A Delsarte–Yudin test of the axes through the 3-element subsets of 15 objects as a ground state of 1/r on ℝP¹³

N = 455 undirected axes in ℝ¹⁴ act as classical particles. Two at an angle θ have the distance r = sin θ. The energy E sums 1/r over all 103285 pairs, and E₀ is its minimum. The candidate is the axes through the vectors in ℝ¹⁵ with 3 entries 12 and 12 entries −3, normalized, in the hyperplane of zero sum.

Bounds are rounded outwards (lower ones down, upper ones up). Unlike other decimals, differences from a bound (also as percentages) use its printed value.

Each has squared length 540. Moving j of the positive entries, in C(3, j) C(12, j) ways, lowers the dot product by 225j, so the inner product of the unit vectors is 1 − (5/12)j. For axes these inner products are squared.

With t = cos²θ, a pair has f(t) = 1/(1 − t)^(1/2). The zonal polynomials of ℝP¹³ are P₁ = (14t − 1)/13, P₂ = (96t² − 32t + 1)/65, P₃ = (528t³ − 360t² + 54t − 1)/221, P₄ = (18304t⁴ − 19712t³ + 6160t² − 560t + 7)/4199, P₅ = (36608t⁵ − 54912t⁴ + 27456t³ − 5280t² + 330t − 3)/4199, … Decimals are calculated from unrounded values, and then rounded.
t | partners n | f | P₁ | P₂ | P₃ | P₄ | P₅
1/36 | 198 | 1.014185 | −11/234 | 1/351 | 227/214812 | −0.0010036 | 0.00063086
1/16 | 220 | 1.032796 | −1/104 | −1/104 | 281/56576 | −4337/2149888 | 0.00069068
49/144 | 36 | 1.231174 | 271/936 | 53/2808 | −0.015862 | −0.00036989 | 0.0025016
So E/N = ½ Σ n f = 236.173. The candidate's structure factors S_k = 1 + Σ n P_k are S₁ = 0, S₂ = 5/39, S₃ = 82625/47736, S₄ = 247885/720252, S₅ = 1.3669, so it's a 1-design. Any configuration's S_k are sums of squares, and for h = Σ c_k P_k,
2E/N = 455c₀ − h(1) + Σ n (f − h) + Σ_(k≥1) c_k S_k.
A bound needs h ≤ f and c₁, c₂, … ≥ 0.

Interpolating f at its own 1/36, 1/36, 1/16, 1/16, 49/144, 49/144 gives Newton coefficients 1.014185, 0.5215809, 0.4147241, 0.3675238, 0.4677718, 0.6214716, and h = 1.042467 + 0.6396715 P₁ + 0.5403035 P₂ + 0.4275408 P₃ + 0.246906 P₄ + 0.07128385 P₅. It proves E₀/N ≥ 235.677, and misses the candidate by (c₂S₂ + c₃S₃ + c₄S₄ + c₅S₅)/2 ≈ 0.496.

In an ideal 2-design, the 454 partners would have Σt = 63/2, Σt² = 163/32. Radau quadrature puts them at 0 and the root of 1008t − 163, that is at 0, 0.1617, with weights 259.2, 194.8. Let h touch f nearby. The divided differences of f at 0, 1/6, 1/6 are
order 0: 1, 1.095445, 1.095445
order 1: 0.5726707, 0.6572671
order 2: 0.5075783
Newton's products expand as
t = 1/14 + (13/14) P₁
t(t − 1/6) = 1/672 + (13/84) P₁ + (65/96) P₂
So h = 1.04166 + 0.6103194 P₁ + 0.3436728 P₂. The slack f − h = t(t − 1/6)² f⁽³⁾(ξ)/6 is nonnegative, like every derivative of f. Hence E₀/N ≥ (455c₀ − h(1))/2 ≈ (455 × 1.04166 − 1.99565)/2, and
235.979 ≤ E₀/N ≤ 236.173.

These bounds differ by 0.194, which is 41% of the 0.474 saved over random positions. Of the slack, 12.1% comes from t = 1/36, 17.6% from t = 1/16, 58.9% from t = 49/144 and 11.4% from S₂.

Lower degrees give 235.31 (degree 1, contacts at 0.069).